Stability against breakup of an exciton on a neutral donor with hole mass 1 and electron mass 50

Four point charges move in continuous three-dimensional space, with H = Σ pᵢ²/2mᵢ + Σᵢ<ⱼ qᵢqⱼ/rᵢⱼ and ħ = 1. Particles 1 to 4 have charges +1, −1, −1, +1 and masses ∞, 50, 50, 1. E is the bottom of the spectrum, with identical particles symmetric in space. Labels such as 12 name groups of particles. Is there a bound state, and by how much?

All bounds are rounded outwards (lower ones down, upper ones up), with T and the required −V rounded up. Percentages come from the printed numbers and, except the first trial function's, are rounded down.

By the HVZ theorem the continuum starts at the lowest breakup into two fragments. A trial energy proves binding only against lower bounds on those. A fragment with no attraction counts as 0, and a pair with attraction −g/r and ν = 1/mᵢ + 1/mⱼ has −g²/(2ν). Triples are bounded below by a verified local energy (Barta) or by their pairs. Upper bounds come from Gaussians or from their own breakups. Rounded outwards:
12, 13: g = 1, ν = 0.02, energy −25
24, 34: g = 1, ν = 1.02, energy [−0.4902, −0.4901]
123: [−26.5194, −26.3874], at least 5.5% below its pair 12
124, 134: [−25.0452, −25.0000], not shown to be below its pair 12
234: [−0.5651, −0.5637], at least 14% below its pair 24

The breakups, up to symmetry, are:
fragments | their charges | energy
123 + 4 | −1, +1 | [−26.5194, −26.3874]
12 + 34 | 0, 0 | [−25.4902, −25.4901]
124 + 3 | +1, −1 | [−25.0452, −25.0000]
234 + 1 | −1, +1 | [−0.5651, −0.5637]
14 + 23 | +2, −2 | 0
The lowest is 123 + 4. If the lowest breakup has oppositely charged fragments, their 1/r tail binds them. So it's enough to get below the breakups whose fragments aren't oppositely charged, which lie at or above −25.4902 (12 + 34). The fragments 123 + 4 already do, so the system is bound whatever a trial function gives.

A first trial function is exp(−Σ aᵢⱼrᵢⱼ²), with a₁₂ = a₁₃ = 300, a₂₄ = a₃₄ = 0.14 and the rest zero. Its kinetic energy is (3/2)Σaν ≈ (3/2)(2 × 300 × 0.02 + 2 × 0.14 × 1.02) ≈ 18.43. Each ⟨1/r⟩ is √(8/(πΩ)), where Ω is the pair's resistance in a network of conductances aᵢⱼ: Ω₁₂ = Ω₁₃ = 0.003333, Ω₁₄ = 3.573, Ω₂₃ = 0.006664, Ω₂₄ = Ω₃₄ = 3.573. The potential energy is −2 × 27.64 + 0.8442 + 19.55 − 2 × 0.8442 ≈ −36.57. The total, about −18.14, is 32% short of −26.5194.

Sums of such Gaussians, symmetrized and with every aᵢⱼ locally optimized as a random search adds terms, under a growing cap on their widths, give in ball arithmetic the upper bounds U. Margins are relative, and rounded down.
Gaussians | U | margin below −26.5194 | below −26.3874 (no proof) | seconds
1 | −22.61 | −14.8% | −14.4% | 0.03
3 | −26.02 | −1.89% | −1.40% | 0.1
8 | −26.70 | 0.681% | 1.18% | 0.5
20 | −26.8552 | 1.26% | 1.77% | 1.4
60 | −26.8831 | 1.37% | 1.87% | 3.7
200 | −26.8847 | 1.37% | 1.88% | 17

U first passes −26.5194 with eight Gaussians. The system is bound, by at least 0.365. A separate splitting of H into triples gives E ≥ −28.633, so the binding energy is at most 2.25.

In the last trial state (⟨1/r⟩ is rounded so as to raise the energy, and ⟨r⟩ is uncertified):
pairs | qᵢqⱼ | ⟨1/r⟩ | ⟨r⟩ | ⟨r⟩ of the pair alone
12, 13 | −1 | 34.168 | 0.0542 | 0.0300
14 | +1 | 0.99057 | 1.51 | –
23 | +1 | 15.558 | 0.0882 | –
24, 34 | −1 | 0.99050 | 1.51 | 1.53
Its potential energy is thus V ≤ −53.768, and its kinetic energy is found to be T ≤ 659.81/m₂ + 659.81/m₃ + 0.49250/m₄. For other masses the same state, best dilated, gives E ≤ −V²/(4T). That proves binding if it's below each breakup whose fragments don't have opposite charges, since a 1/r tail binds any that do. For example:
change | T | E ≤ | those breakups ≥ | verdict
m₂ × 0.5 | 40.082 | −18.031 | −25.481 (13 + 24) | undecided
m₂ × 0.9 | 28.352 | −25.492 | −25.490 (13 + 24) | bound
m₂ × 1.1 | 25.686 | −28.137 | −27.991 (12 + 34) | bound
m₂ × 2 | 20.287 | −35.626 | −50.491 (12 + 34) | undecided
m₄ × 0.5 | 27.378 | −26.398 | −25.248 (12 + 34) | bound
m₄ × 0.9 | 26.940 | −26.828 | −25.443 (12 + 34) | bound
m₄ × 1.1 | 26.841 | −26.927 | −25.539 (12 + 34) | bound
m₄ × 2 | 26.639 | −27.131 | −25.962 (12 + 34) | bound
At the original masses it's enough that −V ≥ 53.404 > √(4 × 26.885 × 26.5194). The repulsions add up to at most 16.55 and can only raise thresholds, so they could all be 2.1% stronger.